A wire network of five cells at flux 1/5 per square

· · · 1 ·
2 2 3 1 1
4 · 5 1 ·

Equal digits mark the unit squares of one cell, and thin wires follow the cells' outlines. With f = 1/5 flux quanta per square, bound the lowest eigenvalue λ of (−i d/ds − a)², where a is the vector potential along a wire and junctions are Kirchhoff. In a superconductor, λ sets the Little–Parks shift of Tc.

Bounds are rounded outwards (lower ones down, upper ones up). Percentages come from the printed bounds.

From the picture's lower left corner, the junctions are at A(2, 2), B(3, 2), C(0, 1), D(1, 1), E(2, 1), F(3, 1), G(3, 0). A ring of length P whose flux is δ from an integer costs at least (2πδ/P)². Share out each wire's kinetic energy among rings:

cells enclosed | wires | P | flux | level | share | share×level ≥
1 | BF BG FG | 10 | 4/5 | π²/625 | 1/4 | 0.0039
4 | CD CD′ | 4 | 1/5 | π²/100 | 1/4 | 0.0246
5 | EF EG FG | 4 | 1/5 | π²/100 | 1/4 | 0.0246
2, 4 | AC AE CD′ DE | 8 | 3/5 | π²/100 | 1/4 | 0.0246
3, 5 | AB AE BF EG FG | 6 | 2/5 | 4π²/225 | 1/4 | 0.0438
1, 2, 3 | AB AC BG CD DE EF FG | 16 | 7/5 | π²/400 | 1/4 | 0.0061
1, 2, 3, 5 | AB AC BG CD DE EG | 16 | 8/5 | π²/400 | 1/2 | 0.0123

No wire's shares may exceed 1 in all, and each wire collects share×level from every ring through it. The phase θ is for later.

wire | cells beside it | ℓ | θ = 2πf∫x dy | share used | cost per probability
AB | 3 | 1 | 0 | 1 | 0.0438 + 0.0061 + 0.0123 = 0.0622
AC | 2 | 3 | 0 | 1 | 0.0246 + 0.0061 + 0.0123 = 0.0430
AE | 2, 3 | 1 | −4π/5 | 1/2 | 0.0246 + 0.0438 = 0.0684
BF | 1, 3 | 1 | −6π/5 | 1/2 | 0.0039 + 0.0438 = 0.0477
BG | 1 | 8 | −4π | 1 | 0.0039 + 0.0061 + 0.0123 = 0.0223
CD | 2, 4 | 1 | 0 | 1 | 0.0246 + 0.0061 + 0.0123 = 0.0430
CD′ | 4 | 3 | 2π/5 | 1/2 | 0.0246 + 0.0246 = 0.0492
DE | 2 | 1 | 0 | 1 | 0.0246 + 0.0061 + 0.0123 = 0.0430
EF | 3, 5 | 1 | 0 | 1/2 | 0.0246 + 0.0061 = 0.0307
EG | 5 | 2 | −4π/5 | 1 | 0.0246 + 0.0438 + 0.0123 = 0.0807
FG | 1, 5 | 1 | −6π/5 | 1 | 0.0039 + 0.0246 + 0.0438 + 0.0061 = 0.0784

The cheapest wire bounds the whole, so λ ≥ 0.0223, set by BG. From above, London's trial state has constant modulus. If its phase winds (1, 1, 0, 0, 0) times around the cells, its loop currents 2πj obey Kirchhoff's equations, with lengths as resistances and winding − flux as the source:

10j₁ − j₃ − j₅ = 1 − 4/5
6j₂ − j₃ − j₄ = 1 − 2/5
−j₁ − j₂ + 4j₃ − j₅ = −1/5
−j₂ + 4j₄ = −1/5
−j₁ − j₃ + 4j₅ = −1/5

Thus j ≈ (0.01031, 0.08877, −0.03956, −0.02781, −0.05731), and Σj×(right side) ≈ 0.08026. Times 4π², over the total length 23, this gives λ ≤ 0.1378. The windings (1, 0, 0, 0, 0) give the next-lowest value, 0.1468.

Solving on each wire gives an exact count. The levels below k² number Σ⌊kℓ/π⌋ plus the negative pivots of the Hermitian matrix with diagonal Σ cot kℓ and off-diagonals −Σexp(iθ)/sin kℓ.

Here every kℓ is below π, so only the pivots count.

k | pivots, A to G | count
0.2675 | 8.26, 4.93, 5.27, 4.56, 8.03, 5.77, 0.0039 | 0
0.2676 | 8.26, 4.92, 5.26, 4.56, 8.03, 5.77, −0.0014 | 1

The count gives 0.071556 ≤ λ ≤ 0.071610. The rings reach 31% of that upper bound, and London's exceeds it by 92%.

The three methods at this and other fields:

flux f | rings' bound, best shares | λ | London's bound | windings
1/20 | 0.0118 | 0.0196 to 0.0197 | 0.0199 | (0, 0, 0, 0, 0)
1/10 | 0.0427 | 0.0723 to 0.0724 | 0.0796 | (0, 0, 0, 0, 0)
1/5 | 0.0235 | 0.071556 to 0.071610 | 0.138 | (1, 1, 0, 0, 0)
3/10 | 0.0685 | 0.0941 to 0.0942 | 0.185 | (1, 1, 0, 0, 0)
2/5 | 0.0525 | 0.106 to 0.107 | 0.256 | (2, 1, 0, 0, 0)
1/2 | 0.0685 | 0.0854 to 0.0855 | 0.280 | (2, 1, 0, 1, 1)